A bound from hypervirial identities for a quadratic-plus-quartic potential on the line

(a) A particle on the line has H = −d²/dx² + V with V = x⁴/2 − x²/4 (ħ²/2m = 1). E₀ is its lowest energy. Bound E₀ from below using only the relations between the moments of an eigenstate.
(b) As in (a), with V = x⁴/2 − x²/2.

Bounds are rounded outwards (lower ones down, upper ones up). Gaps and percentages come from the rounded numbers as printed.

(a) The ground state has no node, so work among even states. By symmetry all formulas are written for x > 0.

In an eigenstate the commutator of H with xⁿ⁺¹ d/dx averages to zero. Eliminating ψ′² by the equation of motion leaves E⟨xⁿ⟩ = ⟨xⁿV + xⁿ⁺¹V′/(2n + 2)⟩ − (n(n − 1)/4)⟨xⁿ⁻²⟩. A combination of these reads E⟨w⟩ = ⟨wU⟩, and if its weight w(x) is positive then E ≥ inf U.

Here
  n = 0: E = ⟨3x⁴/2 − x²/2⟩
  n = 2: E⟨x²⟩ = ⟨5x⁶/6 − x⁴/3 − 1/2⟩
  n = 4: E⟨x⁴⟩ = ⟨7x⁸/10 − 3x⁶/10 − 3x²⟩
The weight w = x⁴ − 11x²/3 + 11/3 = (x² − 11/6)² + 11/36 gives wU = 7x⁸/10 − 151x⁶/45 + 121x⁴/18 − 29x²/6 + 11/6, and
  (3x⁴ − 11x² + 11)(U − 5/16) = 21x⁸/10 − 151x⁶/15 + 923x⁴/48 − 177x²/16 + 33/16 = (x² − 5/12)²[(21/10)(x² − 2)² + x²/12 + 87/25] + 389x⁴/7200 + 2431x²/8640 ≥ 0
so E₀ ≥ 5/16 = 0.3125.

Add
  n = 6: E⟨x⁶⟩ = ⟨9x¹⁰/14 − 2x⁸/7 − 15x⁴/2⟩
The weight w = x⁶ + 4x⁴ − 23x² + 23 = x²(x² − 2)² + 8(x² − 27/16)² + 7/32 gives wU = 9x¹⁰/14 + 88x⁸/35 − 611x⁶/30 + 104x⁴/3 − 47x²/2 + 23/2, and
  (x⁶ + 4x⁴ − 23x² + 23)(U − 2/5) = 9x¹⁰/14 + 88x⁸/35 − 623x⁶/30 + 496x⁴/15 − 143x²/10 + 23/10 = (x² − 2)²[(90/23)(x² − 23/60)² + 9x⁶/14 + 944x⁴/805] + x⁶/210 + 25x⁴/168 ≥ 0
so E₀ ≥ 2/5 = 0.4.

Upper bound. The mean energy of any trial state is at least E₀. The state ψ = e^(−ax²/2) has ⟨xⁿ⁺²⟩/⟨xⁿ⟩ = (n + 1)/(2a), and kinetic energy a/2. So ⟨H⟩ = a/2 + 3/(8a²) − 1/(8a), which has a minimum near a = 1.07, and a = 1 gives E₀ ≤ 1/2 + 3/8 − 1/8 = 3/4 = 0.75.

A more flexible state does better. Take ψ = (1 + x²/2)φ with φ = e^(−5x²/6), so that ψ′/φ = −5x³/6 − 2x/3. Averaging over the normalized φ², ⟨xⁿ⁺²⟩/⟨xⁿ⟩ = 3(n + 1)/10, so ⟨x²⟩ = 3/10, ⟨x⁴⟩ = 27/100, ⟨x⁶⟩ = 81/200 and ⟨x⁸⟩ = 1701/2000. Then
  norm = ⟨x⁴/4 + x² + 1⟩ = 27/400 + 3/10 + 1 = 547/400
  kinetic = ⟨25x⁶/36 + 10x⁴/9 + 4x²/9⟩ = 9/32 + 3/10 + 2/15 = 343/480
  potential = ⟨x⁸/8 + 7x⁶/16 + x⁴/4 − x²/4⟩ = 1701/16000 + 567/3200 + 27/400 − 3/40 = 69/250
and E₀ ≤ (343/480 + 69/250)/(547/400) = 11887/16410 < 0.7244.

So 0.4000 ≤ E₀ ≤ 0.7244, a gap of 43% of the zero-point energy (0.754). Numerically (uncertified) E₀ ≈ 0.72299. On the same scale the lower bounds 0.3125 and 0.4000 miss it by 54% and 43%, and the upper bounds 0.7500 and 0.7244 by 3.6% and 0.19%.

(b) Here
  n = 0: E = ⟨3x⁴/2 − x²⟩
  n = 2: E⟨x²⟩ = ⟨5x⁶/6 − 2x⁴/3 − 1/2⟩
  n = 4: E⟨x⁴⟩ = ⟨7x⁸/10 − 3x⁶/5 − 3x²⟩
The weight w = x⁴ − 5x² + 7 = (x² − 5/2)² + 3/4 gives wU = 7x⁸/10 − 143x⁶/30 + 83x⁴/6 − 10x² + 5/2, and
  (x⁴ − 5x² + 7)(U − 1/20) = 7x⁸/10 − 143x⁶/30 + 827x⁴/60 − 39x²/4 + 43/20 = (x² − 1/2)²[(7/10)(x² − 23/7)² + 73/70] + 8x⁶/15 + 49x⁴/120 ≥ 0
so E₀ ≥ 1/20 = 0.05.

Add
  n = 6: E⟨x⁶⟩ = ⟨9x¹⁰/14 − 4x⁸/7 − 15x⁴/2⟩
The weight w = x⁶ − x⁴ − 8x² + 13 = (x² − 2)²(x² + 3) + 1 gives wU = 9x¹⁰/14 − 89x⁸/70 − 91x⁶/15 + 52x⁴/3 − 10x² + 4, and
  (x⁶ − x⁴ − 8x² + 13)(U − 3/16) = 9x¹⁰/14 − 89x⁸/70 − 1501x⁶/240 + 841x⁴/48 − 17x²/2 + 25/16 = (x² − 5/2)²[(841/625)(x² − 25/58)² + 9x⁶/14 + 3673x⁴/7500] + 1129x⁸/10500 + 181x⁶/2800 ≥ 0
so E₀ ≥ 3/16 > 0.187.

Upper bound. The state ψ = e^(−ax²/2) has ⟨xⁿ⁺²⟩/⟨xⁿ⟩ = (n + 1)/(2a), and kinetic energy a/2. So ⟨H⟩ = a/2 + 3/(8a²) − 1/(4a), which has a minimum near a = 1.00, and a = 1 gives E₀ ≤ 1/2 + 3/8 − 1/4 = 5/8 = 0.625.

A more flexible state does better. Take ψ = (1 + x²/2)φ with φ = e^(−3x²/4), so that ψ′/φ = −3x³/4 − x/2. Averaging over the normalized φ², ⟨xⁿ⁺²⟩/⟨xⁿ⟩ = (n + 1)/3, so ⟨x²⟩ = 1/3, ⟨x⁴⟩ = 1/3, ⟨x⁶⟩ = 5/9 and ⟨x⁸⟩ = 35/27. Then
  norm = ⟨x⁴/4 + x² + 1⟩ = 1/12 + 1/3 + 1 = 17/12
  kinetic = ⟨9x⁶/16 + 3x⁴/4 + x²/4⟩ = 5/16 + 1/4 + 1/12 = 31/48
  potential = ⟨x⁸/8 + 3x⁶/8 − x²/2⟩ = 35/216 + 5/24 − 1/6 = 11/54
and E₀ ≤ (31/48 + 11/54)/(17/12) = 367/612 < 0.600.

So 0.187 ≤ E₀ ≤ 0.600, a gap of 57% of the zero-point energy (0.719). Numerically (uncertified) E₀ ≈ 0.5939. On the same scale the lower bounds 0.050 and 0.187 miss it by 76% and 57%, and the upper bounds 0.625 and 0.600 by 4.3% and 0.85%.